Flux 0 or π in the spinless t–V model on the zigzag ladder

Spinless fermions move on an infinite one-dimensional lattice. The bonds are of two types:
  α (first neighbours): j–(j+1), with t = 1, V = −0.5
  β (second neighbours): j–(j+2), with t = 0.3, V = −0.15
Each site has four bonds.

  H = Σ_bonds [−t T_ij + V n_i n_j],

with T_ij = c†_i c_j + h.c. and n_i = c†_i c_i. In a second model t has the opposite sign on j–(j+1) and j–(j+2), in every cell. Which has the lower ground-state energy per site e, at n = 1/4, 1/3, 1/2, 2/3 and 3/4 fermions per site?

Bounds are rounded outwards (lower ones down, upper ones up), and a tiny safety margin can shift even round values. Gaps come from the printed numbers.

Only the product of signs around a ring matters. The mean diagonal element of the k-th power of the matrix −t_ij sums closed walks of k steps. For k = 2 to 5 it is 2.18, −1.8, 8.2086 and −13.62 in the first model, and 2.18, 1.8, 8.2086 and 13.62 in the second, so rings of three sites tell them apart.

Lower bounds come from Anderson's argument. In a symmetry-averaged state equivalent terms have equal means, so one cell of H − μ Σ n_i has the same mean as any cluster operator h with the same total coefficient for each type of term. That mean is at least the lowest level of h over all particle numbers. In the second model the symmetries may change signs of c, so within a type a hopping on a reversed bond counts with a minus sign. The coefficients are optimized on the sites 0 1 2 3 4 5, and then on 0 1 2 3 4 5 6 7 8 9 10 11 12, in 3 s a point. Upper bounds are from matrix-product states of bond dimension up to 56. The gap between the two is given relative to the energy that the upper bound gains over uncorrelated sites, filled at random.

For the first model at n = 1/2, with sites numbered from 1 as listed, the coefficients on six sites, at μ = −0.06, round to
  h = −0.16(T_12 + T_56)/2 − 0.53(T_23 + T_45)/2 − 0.31 T_34 − 0.2(T_13 + T_46)/2 − 0.1(T_24 + T_35)/2 − 0.05(n_1 n_2 + n_5 n_6)/2 − 0.33(n_2 n_3 + n_4 n_5)/2 − 0.12 n_3 n_4 − 0.06(n_1 n_3 + n_4 n_6)/2 − 0.09(n_2 n_4 + n_3 n_5)/2 + 0.01(n_1 + n_6)/2 − 0.07(n_2 + n_5)/2 + 0.12(n_3 + n_4)/2.
With 0, 1, 2, … fermions the lowest levels are about 0.00, −0.51, −0.746, −0.745, −0.742, −0.732, −0.59. The proved minimum gives e ≥ −0.7463 − 0.06 × 0.5 = −0.7763. A separate certificate, not shown, has less rounded coefficients, and its own minimum over all particle numbers gives −0.7751.

For the second, the coefficients on six sites, at μ = −1.24, round to
  h = 0.16(T_12 + T_56)/2 + 0.52(T_23 + T_45)/2 + 0.32 T_34 + 0.2(T_13 + T_46)/2 + 0.1(T_24 + T_35)/2 − 0.05(n_1 n_2 + n_5 n_6)/2 − 0.31(n_2 n_3 + n_4 n_5)/2 − 0.14 n_3 n_4 − 0.06(n_1 n_3 + n_4 n_6)/2 − 0.09(n_2 n_4 + n_3 n_5)/2 + 0.1(n_1 + n_6)/2 + 0.53(n_2 + n_5)/2 + 0.61(n_3 + n_4)/2.
The levels are about 0.00, −0.143, −0.152, −0.155, −0.156, 0.08, 0.59. The proved minimum gives e ≥ −0.1556 − 1.24 × 0.5 = −0.7756. A separate certificate with less rounded coefficients gives −0.7751.

The table's other lower bounds, including all those on 13 sites, come from separate certificates that are not shown. Unless stated otherwise, what follows uses the better lower bound in each row.
n | model | lower bound, 6 sites | lower bound, 13 sites | upper bound | uncorrelated sites | gap
1/4 | first | −0.5814 | −0.5643 | −0.5578 | −0.0406 | 1.3%
1/4 | second | −0.3881 | −0.3826 | −0.3778 | −0.0406 | 1.4%
1/3 | first | −0.7047 | −0.6733 | −0.6666 | −0.0722 | 1.1%
1/3 | second | −0.5174 | −0.5101 | −0.5061 | −0.0722 | 0.92%
1/2 | first | −0.7751 | −0.7550 | −0.7505 | −0.1625 | 0.77%
1/2 | second | −0.7751 | −0.7550 | −0.7505 | −0.1625 | 0.77%
2/3 | first | −0.7341 | −0.7268 | −0.7228 | −0.2889 | 0.92%
2/3 | second | −0.9214 | −0.8900 | −0.8832 | −0.2889 | 1.1%
3/4 | first | −0.7131 | −0.7076 | −0.7022 | −0.3656 | 1.6%
3/4 | second | −0.9064 | −0.8893 | −0.8828 | −0.3656 | 1.3%

The second energy minus the first lies, at
  n = 1/4: between −0.3826 + 0.5578 = 0.1752 and −0.3778 + 0.5643 = 0.1865, so the first model is lower.
  n = 1/3: between −0.5101 + 0.6666 = 0.1565 and −0.5061 + 0.6733 = 0.1672, so the first model is lower.
  n = 1/2: between −0.7550 + 0.7505 = −0.0045 and −0.7505 + 0.7550 = 0.0045, so these bounds do not decide. The energies are in fact equal: up to signs of c the second model reverses every t, and so does particle–hole conjugation.
  n = 2/3: between −0.8900 + 0.7228 = −0.1672 and −0.8832 + 0.7268 = −0.1564, so the second model is lower.
  n = 3/4: between −0.8893 + 0.7022 = −0.1871 and −0.8828 + 0.7076 = −0.1752, so the second model is lower.
The 6-site bounds already decide n = 1/4, 1/3, 2/3 and 3/4. By continuity the two energies cross between n = 1/3 and 2/3.